A one-dimensional mixture of three Bose gases and one Fermi gas with contact repulsion

Spinless particles fill an infinite line, with ħ = 1, total density 1 and pair potentials λc δ(x − x′). We bound the ground-state energy per particle, E, at λ = 0.05, 0.1, 1 and 2.

Species | Density | Mass | c with A | c with B | c with C | c with D
A (boson) | 0.4 | 1 | 5 | 1 | 0 | 0
B (boson) | 0.1 | 1 | 1 | 3 | 1 | 1
C (boson) | 0.2 | 1 | 0 | 1 | 3 | 2
D (fermion) | 0.3 | 1 | 0 | 1 | 2 | –

Bounds on E and e(γ) are rounded outwards (lower ones down, upper ones up). Gaps come from the printed numbers.

A Lieb–Liniger gas of density n, inverse mass μ and coupling g has the energy density μn³e(γ)/2, with γ = g/(μn). Here e rises from γ at weak coupling to π²/3, and is enclosed from its integral equation, at the unrounded γ. The lowest state of any symmetry is bosonic, so this is a lower bound for any set of species that share μ and g. Split H into such pieces, where the μ's of those that hold a species add to at most its 1/mass, and the g's of those that hold a pair to at most its λc. The pieces' energies add to a lower bound. Like fermions never meet, so their coupling counts as ∞.

λ | Piece | n | μ | g | γ | e(γ) ≥ | Energy
0.05 | BCD | 0.6 | 0.036 | 0.05 | 2.31 | 1.1546 | 0.00449
0.05 | AB | 0.5 | 0.24 | 0.05 | 0.417 | 0.31366 | 0.00470
0.05 | CD | 0.5 | 0.027 | 0.05 | 3.70 | 1.5213 | 0.00257
0.05 | A | 0.4 | 0.76 | 0.2 | 0.658 | 0.45908 | 0.01116
0.05 | B | 0.1 | 0.724 | 0.05 | 0.691 | 0.47749 | 0.00017
0.05 | C | 0.2 | 0.937 | 0.05 | 0.267 | 0.21290 | 0.00080
0.05 | D | 0.3 | 0.937 | ∞ | ∞ | 3.2898 | 0.04161
So E ≥ 0.0655.
0.1 | BCD | 0.6 | 0.072 | 0.1 | 2.31 | 1.154 | 0.00897
0.1 | AB | 0.5 | 0.26 | 0.1 | 0.769 | 0.5206 | 0.00846
0.1 | CD | 0.5 | 0.053 | 0.1 | 3.77 | 1.536 | 0.00509
0.1 | A | 0.4 | 0.74 | 0.4 | 1.35 | 0.8000 | 0.01894
0.1 | B | 0.1 | 0.668 | 0.1 | 1.50 | 0.8610 | 0.00029
0.1 | C | 0.2 | 0.875 | 0.1 | 0.571 | 0.4090 | 0.00143
0.1 | D | 0.3 | 0.875 | ∞ | ∞ | 3.289 | 0.03885
So E ≥ 0.0820.
1 | BCD | 0.6 | 0.58 | 1 | 2.87 | 1.3183 | 0.08258
1 | AB | 0.5 | 0.35 | 1 | 5.71 | 1.8787 | 0.04110
1 | CD | 0.5 | 0.405 | 1 | 4.94 | 1.7585 | 0.04451
1 | A | 0.4 | 0.65 | 4 | 15.4 | 2.5864 | 0.05380
1 | B | 0.1 | 0.07 | 1 | 143 | 3.1996 | 0.00011
1 | C | 0.2 | 0.015 | 1 | 333 | 3.2507 | 0.00020
1 | D | 0.3 | 0.015 | ∞ | ∞ | 3.2898 | 0.00067
So E ≥ 0.222.
2 | BCD | 0.6 | 0.59 | 2 | 5.65 | 1.869 | 0.1191
2 | AB | 0.5 | 0.408 | 2 | 9.80 | 2.296 | 0.0585
2 | CD | 0.5 | 0.408 | 2 | 9.80 | 2.296 | 0.0585
2 | A | 0.4 | 0.592 | 8 | 33.8 | 2.933 | 0.0556
2 | B | 0.1 | 0.002 | 2 | 10000 | 3.288 | 3×10⁻⁶
2 | C | 0.2 | 0.002 | 2 | 5000 | 3.287 | 0.00003
2 | D | 0.3 | 0.002 | ∞ | ∞ | 3.289 | 0.0001
So E ≥ 0.291.

From above, a group of species shares one Lieb–Liniger wavefunction, with μ averaged over its particles and g over its pairs. Groups that overlap are independent, and add the mean field λc n n′ for each two of their species. Separate domains divide the line; n is then the density inside one, and its energy is weighted by its share.

λ | Group | Domain (share) | n | μ | g | γ | e(γ) ≤ | Energy
0.05 | A | 1 (1) | 0.4 | 1 | 0.25 | 0.625 | 0.4404 | 0.01409
0.05 | B | 1 (1) | 0.1 | 1 | 0.15 | 1.50 | 0.8624 | 0.00043
0.05 | C | 1 (1) | 0.2 | 1 | 0.15 | 0.750 | 0.5103 | 0.00204
0.05 | D | 1 (1) | 0.3 | 1 | ∞ | ∞ | 3.290 | 0.04442
Mean field adds 0.01050, so E ≤ 0.0715.
0.1 | A | 1 (1) | 0.4 | 1 | 0.5 | 1.25 | 0.7559 | 0.02419
0.1 | B | 1 (1) | 0.1 | 1 | 0.3 | 3.00 | 1.353 | 0.00068
0.1 | C | 1 (1) | 0.2 | 1 | 0.3 | 1.50 | 0.8624 | 0.00345
0.1 | D | 1 (1) | 0.3 | 1 | ∞ | ∞ | 3.290 | 0.04442
Mean field adds 0.02100, so E ≤ 0.0938.
1 | A | 1 (1) | 0.4 | 1 | 5 | 12.5 | 2.462 | 0.0788
1 | BC | 1 (1) | 0.3 | 1 | 19/9 | 7.04 | 2.047 | 0.0276
1 | D | 1 (1) | 0.3 | 1 | ∞ | ∞ | 3.290 | 0.0444
Mean field adds 0.1900, so E ≤ 0.341.
2 | A | 1 (0.87) | 40/87 | 1 | 10 | 21.8 | 2.764 | 0.1169
2 | CD | 1 (0.87) | 50/87 | 1 | ∞ | ∞ | 3.290 | 0.2717
2 | B | 2 (0.13) | 10/13 | 1 | 6 | 7.80 | 2.127 | 0.0629
So E ≤ 0.452.

Method | λ = 0.05 | λ = 0.1 | λ = 1 | λ = 2
E ≥, pieces of one species (0.03 s per λ) | 0.0609 | 0.0727 | 0.134 | 0.147
E ≥, pieces of up to two species (0.07 s) | 0.0652 | 0.0813 | 0.207 | 0.256
E ≥, pieces of up to three species (0.09 s) | 0.0655 | 0.0820 | 0.222 | 0.291
E ≥, pieces of up to four species (0.1 s) | 0.0655 | 0.0820 | 0.222 | 0.291
E ≤, all independent | 0.0715 | 0.0938 | 0.345 | 0.568
E ≤, one group | 1.6450 | 1.6450 | 1.645 | 1.645
E ≤, all apart | 0.2289 | 0.3227 | 0.968 | 1.206
E ≤, best grouping | 0.0715 | 0.0938 | 0.341 | 0.452
best gap/upper bound | 8.4% | 13% | 35% | 36%